Moment hierarchy for the spin-1/2 Heisenberg model on a modulated square lattice, J = (0.8, 1, 0.8, 0.4)

Spins 1/2 sit on an infinite square lattice with a periodic pattern of couplings. Its 2D cell has eight sites (A1 to A4, B1, B2, C, D), and B2(−1,0) is B2 shifted by (−1,0) cells. Each cell's 16 bonds form four symmetry classes:
class 1, J₁ = 0.8: A1–B1, A2–B2(−1,0), A3–B2, A4–B1 (making three-site paths)
class 2, J₂ = 1: A1–C(−1,−1), A2–C, A3–C, A4–C(0,−1) (making four-arm stars)
class 3, J₃ = 0.8: A1–D, A2–D(0,1), A3–D(1,1), A4–D (making four-arm stars)
class 4, J₄ = 0.4: A1–B2(−1,0), A2–B1, A3–B1, A4–B2 (making three-site paths)
H = Σ J Sᵢ·Sⱼ counts each bond once, with ħ = 1. Bound the ground-state energy per site, e.

Bounds and proved ranges are rounded outwards (lower ends down, upper ends up), and a tiny safety margin can shift even round values. Gaps and percentages come from the printed numbers.

Let c₁, c₂, c₃, c₄ be the means of ⟨S·S⟩ over each class. Then e = 0.4 c₁ + 0.5 c₂ + 0.4 c₃ + 0.2 c₄. Squares give a first bound. Their four-spin terms cancel by S×S = iS, and an unbonded pair is given its extreme S·S.
Let S be A1's spin, and L₁ the spin of B1, L₂ the spin of C(−1,−1), L₃ the spin of D and L₄ the spin of B2(−1,0). For U = −2.36 S − 0.5 L₁ − 0.4 L₂ − 0.4 L₃ − 0.22 L₄ + iS×(L₁ + 0.81 L₂ + 0.81 L₃ + 0.43 L₄) and V = 1.18 + S·(L₁ + 0.81 L₂ + 0.81 L₃ + 0.43 L₄),
  0 ≤ U†·U + V² = 5.5696 + 7.44 S·L₁ + 6.3187 S·L₂ + 6.3187 S·L₃ + 3.7087 S·L₄ + L₁² + 1.615 L₁·L₂ + 1.615 L₁·L₃ + 0.865 L₁·L₄ + 0.652075 L₂² + 1.30415 L₂·L₃ + 0.69845 L₂·L₄ + 0.652075 L₃² + 0.69845 L₃·L₄ + 0.187075 L₄².
On average S·L₁ = c₁, S·L₂ = c₂, S·L₃ = c₃, S·L₄ = c₄, L₁² = 0.75, L₁·L₂ ≤ 0.25, L₁·L₃ ≤ 0.25, L₁·L₄ ≤ 0.25, L₂² = 0.75, L₂·L₃ ≤ 0.25, L₂·L₄ ≤ 0.25, L₃² = 0.75, L₃·L₄ ≤ 0.25 and L₄² = 0.75, so 7.44 c₁ + 6.3187 c₂ + 6.3187 c₃ + 3.7087 c₄ ≥ −58477/6400.
Let S be C's spin, and L₂ the sum over A1(1,1), A2, A3, A4(0,1). For U = −3S − 0.5 L₂ + iS×L₂ and V = 1.5 + S·L₂,
  0 ≤ U†·U + V² = 9 + 10S·L₂ + L₂².
On average S·L₂ = 4c₂ and L₂² ≤ 6, so 40c₂ ≥ −15.
Let S be D's spin, and L₃ the sum over A1, A2(0,−1), A3(−1,−1), A4. For U = −3S − 0.5 L₃ + iS×L₃ and V = 1.5 + S·L₃,
  0 ≤ U†·U + V² = 9 + 10S·L₃ + L₃².
On average S·L₃ = 4c₃ and L₃² ≤ 6, so 40c₃ ≥ −15.
Multiplying by 5/93, 0.004007 and 0.001507 and adding gives e ≥ −0.57395 + R, with the remainder R = 0.000005 c₂ + 0.000005 c₃ + 0.00061 c₄ (rounded away from zero). Since c₂ ≥ −3/4, c₃ ≥ −3/4 and c₄ ≥ −3/4, R ≥ −0.00047. So e ≥ −0.5745.

Any state bounds e from above. These repeat a unit along the given cell vectors, perhaps with commuting or disjoint gates on top, so that interval arithmetic can evaluate them on the infinite lattice.
optimized unit | repeated by | e ≤
eight unentangled spins | (1,0) (0,1) | −0.375 + 10⁻⁶
eight spins with 16 commuting gates exp(−iθSᶻSᶻ), one a bond, in local axes | (1,0) (0,1) | −0.4869
one 16-site cluster | (1,1) (1,−1) | −0.4881
one 16-site cluster joined by three 4-site gates | (1,1) (1,−1) | −0.5030

The matrix ⟨P†Q⟩ over any list of operators is positive semidefinite in every state. A ground state averaged over symmetries keeps its energy, so entries can be equated under translations and 4 point operations, and many vanish or coincide by spin symmetries and time reversal. Optimizing over the remaining entries, or moments, is a semidefinite program, whose dual certificate is verified in interval arithmetic. Lists are centred on A1, B1, C and D, with 1 included, and reach is the sum of an operator's sites' distances from the centre, in bonds. For example, with A1, B1, C(−1,−1) as sites 0 to 2, the matrix's real part, summed over components, includes
P \ Q | S₀ | S₁ | S₂ | iS₀×S₁ | iS₀×S₂
S₀ | 3/4 | c₁ | c₂ | −c₁ | −c₂
S₁ | c₁ | 3/4 | ⟨S₁·S₂⟩ | c₁ | 0
S₂ | c₂ | ⟨S₁·S₂⟩ | 3/4 | 0 | c₂
iS₀×S₁ | −c₁ | c₁ | 0 | 3/8 − (1/2)c₁ | (1/2)⟨S₁·S₂⟩
iS₀×S₂ | −c₂ | 0 | c₂ | (1/2)⟨S₁·S₂⟩ | 3/8 − (1/2)c₂

rung | operators added (how many at each centre) | moments | e ≥ | relative gap to −0.5030 | uncertified c₁, c₂, c₃, c₄ | seconds
1 | Sᵢ to reach 1 (5+5+5+5) | 17 | −1.1251 | 124% | −0.750, −0.750, −0.750, −0.750 | <0.1
2 | Sᵢ to reach 3 (25+25+25+25) | 105 | −1.1251 | 124% | −0.750, −0.750, −0.750, −0.750 | <0.1
3 | Sᵢ·Sⱼ on bonds to reach 3 (16+16+16+16) | 194 | −0.7502 | 49% | −0.506, −0.500, −0.500, −0.488 | <0.1
4 | Sᵢ×Sⱼ on bonds to reach 3 (16+16+16+16) | 366 | −0.5466 | 8.7% | −0.424, −0.360, −0.359, −0.265 | <0.1
5 | rank-2 SᵢSⱼ on bonds to reach 3 (16+16+16+16) | 366 | −0.5466 | 8.7% | −0.424, −0.360, −0.359, −0.265 | 0.1
6 | products of spins two steps apart to reach 2 (42+42+42+42) | 933 | −0.5388 | 7.1% | −0.422, −0.353, −0.355, −0.257 | 0.4
7 | three-spin products to reach 2 (24+24+24+24) | 1053 | −0.5373 | 6.8% | −0.419, −0.352, −0.355, −0.258 | 0.6
8 | Sᵢ to reach 4 (41+41+41+41); Sᵢ·Sⱼ on bonds to reach 5 (36+36+36+36); Sᵢ×Sⱼ on bonds to reach 5 (36+36+36+36); rank-2 SᵢSⱼ on bonds to reach 5 (36+36+36+36); three-spin products to reach 4 (88+88+88+88) | 4275 | −0.5308 | 5.5% | −0.412, −0.348, −0.353, −0.254 | 27
Rank 2 is the symmetric traceless part of the tensor product, and pairs two steps apart get all three products. Three-spin products live on connected triples, as Sᵢ(Sⱼ·Sₖ) and Sᵢ·(Sⱼ×Sₖ). The levels of a two-arm star require c₁ + c₃ ≥ −1, but rungs 1, 2 and 3 have −1.500, −1.500 and −1.006. Rung 4 has −0.783.

Starting from rung 7's −0.5373, each group of operators is either dropped or extended by one shell, and the extensions' gains were used to choose rung 8:
operators | e ≥ if dropped | next reach (how many) | moments | e ≥ if extended
Sᵢ | −0.5509 | 4 (41+41+41+41) | 1706 | −0.5357
Sᵢ·Sⱼ on bonds | −0.5377 | 5 (36+36+36+36) | 1434 | −0.5372
Sᵢ×Sⱼ on bonds | −0.5460 | 5 (36+36+36+36) | 1815 | −0.5346
rank-2 SᵢSⱼ on bonds | −0.5373 | 5 (36+36+36+36) | 2196 | −0.5373
products of spins two steps apart | −0.5435 | 4 (138+138+138+138) | 3078 | −0.5359
three-spin products | −0.5388 | 3 (72+72+72+72) | 1488 | −0.5354
Dropping Sᵢ costs most, 0.0136 or 40% of that rung's gap. Of the extensions that were run, that of Sᵢ×Sⱼ on bonds gains most, 0.0027 or 7.9% of that rung's gap. Adding Sᵢ·Sⱼ on bonds gained 0.3749 at first, but only 0.0004 of that is lost by dropping them now.

Rung 8 raises the −0.5745 worked out above to −0.5308, with a separate certificate that isn't printed. So −0.5308 ≤ e ≤ −0.5030, which is 0.1280 to 0.1558 below the unentangled state's −0.375. Quantum Monte Carlo on 960 sites at temperature 1/40 gives an uncertified −0.5116 ± 0.0001, 69% of the way from the lower bound to the upper. Minimizing and maximizing a mean under rung 7 and e ≤ −0.5030 bounds it too.
symmetry-averaged mean | rung 8, uncertified | best trial state | proved range
c₁ | −0.412 | −0.399 | −0.494 to −0.244
c₂ | −0.348 | −0.337 | −0.375 to −0.262
c₃ | −0.353 | −0.345 | not run
c₄ | −0.254 | −0.186 | −0.429 to 0.001
S·S on A1–A2 (2 steps) | 0.186 | not run | ≥ −0.093
S·S on A1–A4 (2 steps) | 0.223 | not run | ≥ 0.043
S·S on A1–B2 (3 steps) | −0.179 | not run | −0.394 to 0.162
S·S on A1–C (3 steps) | −0.168 | not run | not run
S·S on A1–A1(1,0) (4 steps) | 0.179 | not run | not run

At other values of J₃, rung 7 and a state with commuting gates, its repeating unit and angles chosen afresh for each row, give these bounds, beside the rung's uncertified means:
J₃ | e ≥ | e ≤ | relative gap | c₁ | c₂ | c₃ | c₄ | S·S on A1–A2
0.2 | −0.4335 | −0.3971 | 9.2% | −0.43 | −0.36 | −0.32 | −0.26 | 0.20
0.4 | −0.4672 | −0.4253 | 9.9% | −0.42 | −0.35 | −0.34 | −0.26 | 0.20
0.6 | −0.5020 | −0.4555 | 10% | −0.42 | −0.35 | −0.35 | −0.26 | 0.19
1 | −0.5730 | −0.5192 | 10% | −0.42 | −0.35 | −0.36 | −0.26 | 0.19
1.2 | −0.6088 | −0.5521 | 10% | −0.42 | −0.35 | −0.36 | −0.26 | 0.19
1.6 | −0.6809 | −0.6192 | 10% | −0.41 | −0.35 | −0.36 | −0.26 | 0.19